Lattice gas on the layered tetragonal lattice, with V₁, V₂, V₃ and W

The infinite layered tetragonal lattice consists of the integer points (x, y, z), with metric R² = 2x² + 2y² + 3z². Each site has an occupation n = 0 or 1, and H = Σ V nᵢnⱼ + Σ W nᵢnⱼnₖ, counting each pair once, with couplings labelled by symmetry class. W acts on every image of the right triangle (0,0,0), (1,0,0), (0,1,0) (4 per site).

class | R² | example | pairs per site
1 | 2 | (0,0,0) to (1,0,0) | 2
2 | 3 | (0,0,0) to (0,0,1) | 1
3 | 4 | (0,0,0) to (1,1,0) | 2

Bound the least energy per site E₀ at each density θ from 0 to 1, for (V₁, V₂, V₃, W) = (10, −4, 2, 1), (8, 2, 4, 3), (8, 3, 5, 3), (3, −2, 2, −1) and (3, 1, 2, −1).

With spatial averages θ = ⟨n⟩, P = ⟨nᵢnⱼ⟩ and T = ⟨nᵢnⱼnₖ⟩, the energy per site is E = 2V₁P₁ + V₂P₂ + 2V₃P₃ + 4WT. An inequality that holds in every state of a small cluster can be averaged over all the cluster's symmetry images. That makes it a linear constraint on these moments in any configuration, periodic or not. Below, a, b, c, … are the values on a cluster's sites, in order, and brackets give the classes of their pairs. Coexisting domains of two structures attain the chord between their points (θ, E). Kanamori's method proves a chord to be E₀ by writing E minus the chord as a sum of nonnegative terms.

For (10, −4, 2, 1), E = 20P₁ − 4P₂ + 4P₃ + 4T. A search of periodic cells suggests these structures, with moments (θ, P₁, P₂, P₃, T):
I: the empty lattice; (0, 0, 0, 0, 0); E = 0
II: particles only at (0,0,0), with periods (0,0,1), (2,0,0), (0,2,0) (4-site cell, space group P4/mmm); (1/4, 0, 1/4, 0, 0); E = −1
III: particles only where x + y ≡ 0 mod 2 (2-site cell, space group P4/mmm); (1/2, 0, 1/2, 1/2, 0); E = 0
IV: vacancies only at (0,0,0), with periods (0,0,1), (2,0,0), (0,2,0) (4-site cell, space group P4/mmm); (3/4, 1/2, 3/4, 1/2, 1/4); E = 10
V: the full lattice; (1, 1, 1, 1, 1); E = 24

On the pair a (0,0,0), b (0,0,1) [in class 2], L₁ = ⟨b(1−a)⟩ = θ − P₂ ≥ 0.
Chord I–II is exact, as E + 4θ = 4L₁ + 20P₁ + 4P₃ + 4T ≥ 0.
On the square a (0,0,0), b (1,0,0), c (0,1,0), d (1,1,0) [ab, ac, bd, cd in class 1; ad, bc in 3], the integer N = a+b+c+d has ⟨N⟩ = 4θ and ⟨N²⟩ = 4θ + 8P₁ + 4P₃, so (N−1)(N−2) ≥ 0 gives L₂ = 1 − 4θ + 4P₁ + 2P₃ ≥ 0.
Chord II–III is exact, as E − (4θ − 2) = 4L₁ + 2L₂ + 12P₁ + 4T ≥ 0.
On (0,0,0), (1,0,0) [in class 1], L₃ = ⟨(1−a)(1−b)⟩ = 1 − 2θ + P₁ ≥ 0.
On (0,0,0), (1,0,0), (0,1,0) [ab, ac in 1; bc in 3; abc in T], ⟨b(1−a)(1−c) + c(1−a)(1−b)⟩ = 2θ − 2P₁ − 2P₃ + 2T, so L₄ = θ − P₁ − P₃ + T ≥ 0.
On the sites of L₂, N = a+b+c+d has ⟨N⟩ = 4θ and ⟨N²⟩ = 4θ + 8P₁ + 4P₃, so (N−2)(N−3) ≥ 0 gives L₅ = 3 − 8θ + 4P₁ + 2P₃ ≥ 0.
Chord III–IV is exact, as E − (40θ − 20) = 4L₁ + 8L₃ + 4L₄ + 4L₅ ≥ 0.
On (0,0,0), (1,1,0) [in class 3], L₆ = ⟨(1−a)(1−b)⟩ = 1 − 2θ + P₃ ≥ 0.
Chord IV–V is exact, as E − (56θ − 32) = 4L₁ + 24L₃ + 4L₄ + 8L₆ ≥ 0.

So at chemical potential μ the ground state has θ = 1/4 for −4 < μ < 4, θ = 1/2 for 4 < μ < 40 and θ = 3/4 for 40 < μ < 56. A linear program at fixed θ also bounds E₀, starting from the range that the one-site moment leaves each term alone (Fréchet's inequalities). The table gives its bound at the θ of II, III and IV as larger clusters are admitted, and the worst gap there, relative to the 11/2 by which III beats a random arrangement with the same θ, which has E = 11/2.

θ | 1/4 | 1/2 | 3/4 | gap
each term alone (Fréchet) | −1 | −2 | 10 | 36%
plus L on ≤ 3 sites | −1 | −2 | 10 | 36%
plus L on ≤ 4 sites | −1 | 0 | 10 | 0

For (8, 2, 4, 3), E = 16P₁ + 2P₂ + 8P₃ + 12T. The candidates are:
I: θ = 0, E = 0
VI: particles only at (0,0,0), with periods (1,1,1), (1,−1,1), (−1,1,1) (4-site cell, space group I4/mmm); (1/4, 0, 0, 0, 0); E = 0
VII: particles only where x + y + z ≡ 0 mod 2 (2-site cell, space group I4/mmm); (1/2, 0, 0, 1/2, 0); E = 4
VIII: vacancies only at (0,0,0), with periods (1,1,1), (1,−1,1), (−1,1,1) (4-site cell, space group I4/mmm); (3/4, 1/2, 1/2, 1/2, 1/4); E = 16
V: θ = 1, E = 38

Chord I–VI is exact, as E = 16P₁ + 2P₂ + 8P₃ + 12T ≥ 0.
Chord VI–VII is exact, as E − (16θ − 4) = 4L₂ + 2P₂ + 12T ≥ 0.
On the sites of L₁, L₇ = ⟨(1−a)(1−b)⟩ = 1 − 2θ + P₂ ≥ 0.
On the square a (0,0,0), b (1,0,0), c (0,1,0), d (1,1,0), add these lines, whose means follow the arrows:
  a + b + c + d → 4θ
  −2(ab + ac + bd + cd) → −8P₁
  −2(ad + bc) → −4P₃
  3(abc + abd + acd + bcd) → 12T
Over 2⁴ states the least sum is 0, so L₈ = θ − 2P₁ − P₃ + 3T ≥ 0.
Chord VII–VIII is exact, as E − (48θ − 20) = 6L₅ + 2L₇ + 4L₈ ≥ 0.
Chord VIII–V is exact, as E − (88θ − 50) = 28L₃ + 12L₄ + 20L₆ + 2L₇ ≥ 0.
So θ = 1/4 for 0 < μ < 16, θ = 1/2 for 16 < μ < 48 and θ = 3/4 for 48 < μ < 88.

For (8, 3, 5, 3), E = 16P₁ + 3P₂ + 10P₃ + 12T. The candidates are:
I: θ = 0, E = 0
VI: θ = 1/4, E = 0
IX: particles only where y + z ≡ 0 mod 2 (2-site cell, space group Cmmm); (1/2, 1/4, 0, 0, 0); E = 4
VIII: θ = 3/4, E = 35/2
V: θ = 1, E = 41

Chord I–VI is exact, as E = 16P₁ + 3P₂ + 10P₃ + 12T ≥ 0.
Chord VI–IX is exact, as E − (16θ − 4) = 4L₂ + 3P₂ + 2P₃ + 12T ≥ 0.
Chord IX–VIII is exact, as E − (54θ − 23) = 6L₅ + 2L₆ + 3L₇ + 4L₈ ≥ 0.
Chord VIII–V is exact, as E − (94θ − 53) = 28L₃ + 12L₄ + 22L₆ + 3L₇ ≥ 0.
So θ = 1/4 for 0 < μ < 16, θ = 1/2 for 16 < μ < 54 and θ = 3/4 for 54 < μ < 94.

For (3, −2, 2, −1), E = 6P₁ − 2P₂ + 4P₃ − 4T. The candidates are:
I: θ = 0, E = 0
II: θ = 1/4, E = −1/2
X: particles only where y ≡ 0 mod 2 (2-site cell, space group Pmmm); (1/2, 1/4, 1/2, 0, 0); E = 1/2
V: θ = 1, E = 4

On (0,0,0), (1,0,0), (0,1,0) [ab, ac in class 1; abc in T], ⟨ab(1−c) + ac(1−b)⟩ = 2P₁ − 2T, so L₉ = P₁ − T ≥ 0.
Chord I–II is exact, as E + 2θ = 2L₁ + 4L₉ + 2P₁ + 4P₃ ≥ 0.
On the sites of L₈, add:
  −4(a + b + c + d) → −16θ
  4(ab + ac + bd + cd) → 16P₁
  4(ad + bc) → 8P₃
  −3(abc + abd + acd + bcd) → −12T
Over 2⁴ states the least sum is −4, so L₁₀ = 1 − 4θ + 4P₁ + 2P₃ − 3T ≥ 0.
Chord II–X is exact, as E − (4θ − 3/2) = 2L₁ + (3/2)L₁₀ + P₃ + (1/2)T ≥ 0.
On the sites of L₄, L₁₁ = ⟨(1−a)(1−b)(1−c)⟩ = 1 − 3θ + 2P₁ + P₃ − T ≥ 0.
Chord X–V is exact, as E − (7θ − 3) = 2L₁ + L₆ + L₁₀ + L₁₁ ≥ 0.
So θ = 1/4 for −2 < μ < 4 and θ = 1/2 for 4 < μ < 7. At θ = 1/2 the linear program's bound, with Fréchet's inequalities always kept, drops from 1/2 to 0 without L₁₀. No other single L matters there.

For (3, 1, 2, −1), E = 6P₁ + P₂ + 4P₃ − 4T. The candidates are:
I: θ = 0, E = 0
VI: θ = 1/4, E = 0
IX: θ = 1/2, E = 3/2
V: θ = 1, E = 7

Chord I–VI is exact, as E = 4L₉ + 2P₁ + P₂ + 4P₃ ≥ 0.
Chord VI–IX is exact, as E − (6θ − 3/2) = (3/2)L₁₀ + P₂ + P₃ + (1/2)T ≥ 0.
Chord IX–V is exact, as E − (11θ − 4) = L₆ + L₇ + L₁₀ + L₁₁ ≥ 0.
So θ = 1/4 for 0 < μ < 6 and θ = 1/2 for 6 < μ < 11. At θ = 1/2 the linear program's bound drops from 3/2 to 1 without L₁₀. No other single L matters there.

The searches whose results were kept took 0.7 s.